Testing six moments of three qubits

X, Y, Z are Pauli matrices. Does any state have these means?
  (a) ⟨Z₁⟩ = 0.2, ⟨Y₁Y₃⟩ = 0, ⟨Y₂Y₃⟩ = −0.2, ⟨Z₁Z₂⟩ = 0.2, ⟨Y₁Z₂Y₃⟩ = 0.8, ⟨Z₁Y₂Y₃⟩ = 0.8
  (b) ⟨Z₁⟩ = 0.8, ⟨Y₁Y₃⟩ = 0.5, ⟨Y₂Y₃⟩ = 0.9, ⟨Z₁Z₂⟩ = 0.1, ⟨Y₁Z₂Y₃⟩ = −0.3, ⟨Z₁Y₂Y₃⟩ = 0.7
  (c) ⟨Z₁⟩ = 0.3, ⟨Y₁Y₃⟩ = 0, ⟨Y₂Y₃⟩ = −0.8, ⟨Z₁Z₂⟩ = 0.7, ⟨Y₁Z₂Y₃⟩ = 0.5, ⟨Z₁Y₂Y₃⟩ = −0.6
  (d) ⟨Z₁⟩ = −0.4, ⟨Y₁Y₃⟩ = −0.5, ⟨Y₂Y₃⟩ = 0.5, ⟨Z₁Z₂⟩ = 0.8, ⟨Y₁Z₂Y₃⟩ = 0.1, ⟨Z₁Y₂Y₃⟩ = −0.1

(a) For A = x₁·Z₁ + x₂·Z₂ + x₃·Y₁Y₂ + x₄·iX₁Y₃ + x₅·Y₁Y₃ with real x, every state has ⟨A†A⟩ = xᵀMx ≥ 0. Here Mᵢⱼ is the real part of ⟨Oᵢ†Oⱼ⟩, for the operators O in A:
  M₁₁ = 1; M₁₂ = ⟨Z₁Z₂⟩; M₁₃ = 0; M₁₄ = −⟨Y₁Y₃⟩; M₁₅ = 0
  M₂₂ = 1; M₂₃ = 0; M₂₄ = 0; M₂₅ = ⟨Y₁Z₂Y₃⟩
  M₃₃ = 1; M₃₄ = ⟨Z₁Y₂Y₃⟩; M₃₅ = ⟨Y₂Y₃⟩
  M₄₄ = 1; M₄₅ = ⟨Z₁⟩
  M₅₅ = 1
With the given numbers, M = [[1, 0.2, 0, 0, 0], [0.2, 1, 0, 0, 0.8], [0, 0, 1, 0.8, −0.2], [0, 0, 0.8, 1, 0.2], [0, 0.8, −0.2, 0.2, 1]]. No principal 2 × 2 minor is negative. Completing squares,
  5xᵀMx = (1/5)(5x₁ + x₂)² + (2/15)(6x₂ + 5x₅)² + (1/5)(5x₃ + 4x₄ − x₅)² + (9/5)(x₄ + x₅)² − (1/3)x₅².

The squared forms are independent, so a negative coefficient makes xᵀMx negative for some x, and no state has these means. For example, A = 2Z₂ − 3Y₁Y₂ + 3iX₁Y₃ − 3Y₁Y₃ demands 31 − 12⟨Y₁Z₂Y₃⟩ − 18⟨Z₁Y₂Y₃⟩ + 18⟨Y₂Y₃⟩ − 18⟨Z₁⟩ ≥ 0, but 31 − 12·0.8 − 18·0.8 + 18·(−0.2) − 18·0.2 = −0.2.

(b) With the given numbers, M = [[1, 0.1, 0, −0.5, 0], [0.1, 1, 0, 0, −0.3], [0, 0, 1, 0.7, 0.9], [−0.5, 0, 0.7, 1, 0.8], [0, −0.3, 0.9, 0.8, 1]]. Completing squares,
  10xᵀMx = (1/10)(10x₁ + x₂ − 5x₄)² + (1/10)(10x₃ + 7x₄ + 9x₅)² + (1/190)(−30x₂ + 17x₄ + 19x₅)² + (1/1558)(121x₂ + 41x₄)² − (868/205)x₂².

No state has these means: A = Z₁ − Z₂ + Y₁Y₂ + 2iX₁Y₃ − 3Y₁Y₃ demands 16 − 2⟨Z₁Z₂⟩ − 4⟨Y₁Y₃⟩ + 6⟨Y₁Z₂Y₃⟩ + 4⟨Z₁Y₂Y₃⟩ − 6⟨Y₂Y₃⟩ − 12⟨Z₁⟩ ≥ 0, but 16 − 2·0.1 − 4·0.5 + 6·(−0.3) + 4·0.7 − 6·0.9 − 12·0.8 = −0.2.

(c) With the given numbers, M = [[1, 0.7, 0, 0, 0], [0.7, 1, 0, 0, 0.5], [0, 0, 1, −0.6, −0.8], [0, 0, −0.6, 1, 0.3], [0, 0.5, −0.8, 0.3, 1]]. Completing squares,
  10xᵀMx = (1/10)(10x₁ + 7x₂)² + (1/510)(51x₂ + 50x₅)² + (2/5)(5x₃ − 3x₄ − 4x₅)² + (1/160)(32x₄ − 9x₅)² − (2951/1632)x₅².

No state has these means: A = Z₁ − 2Z₂ + 2Y₁Y₂ + 2Y₁Y₃ demands 13 − 4⟨Z₁Z₂⟩ − 8⟨Y₁Z₂Y₃⟩ + 8⟨Y₂Y₃⟩ ≥ 0, but 13 − 4·0.7 − 8·0.5 + 8·(−0.8) = −0.2.

(d) With the given numbers, M = [[1, 0.8, 0, 0.5, 0], [0.8, 1, 0, 0, 0.1], [0, 0, 1, −0.1, 0.5], [0.5, 0, −0.1, 1, −0.4], [0, 0.1, 0.5, −0.4, 1]]. Completing squares,
  10xᵀMx = (1/10)(10x₁ + 8x₂ + 5x₄)² + (1/10)(10x₃ − x₄ + 5x₅)² + (1/30)(2x₂ − 7x₄ + 15x₅)² + (1/780)(52x₂ − 53x₄)² + (563/260)x₄².

No square has a negative coefficient, which proves nothing by itself. But the means are those of 2|↑↑↑⟩ − |↑↑↓⟩ − |↑↓↓⟩ + |↓↑↓⟩ + 3|↓↓↑⟩ + 2|↓↓↓⟩ (with Z = 1 on ↑), of squared norm 20.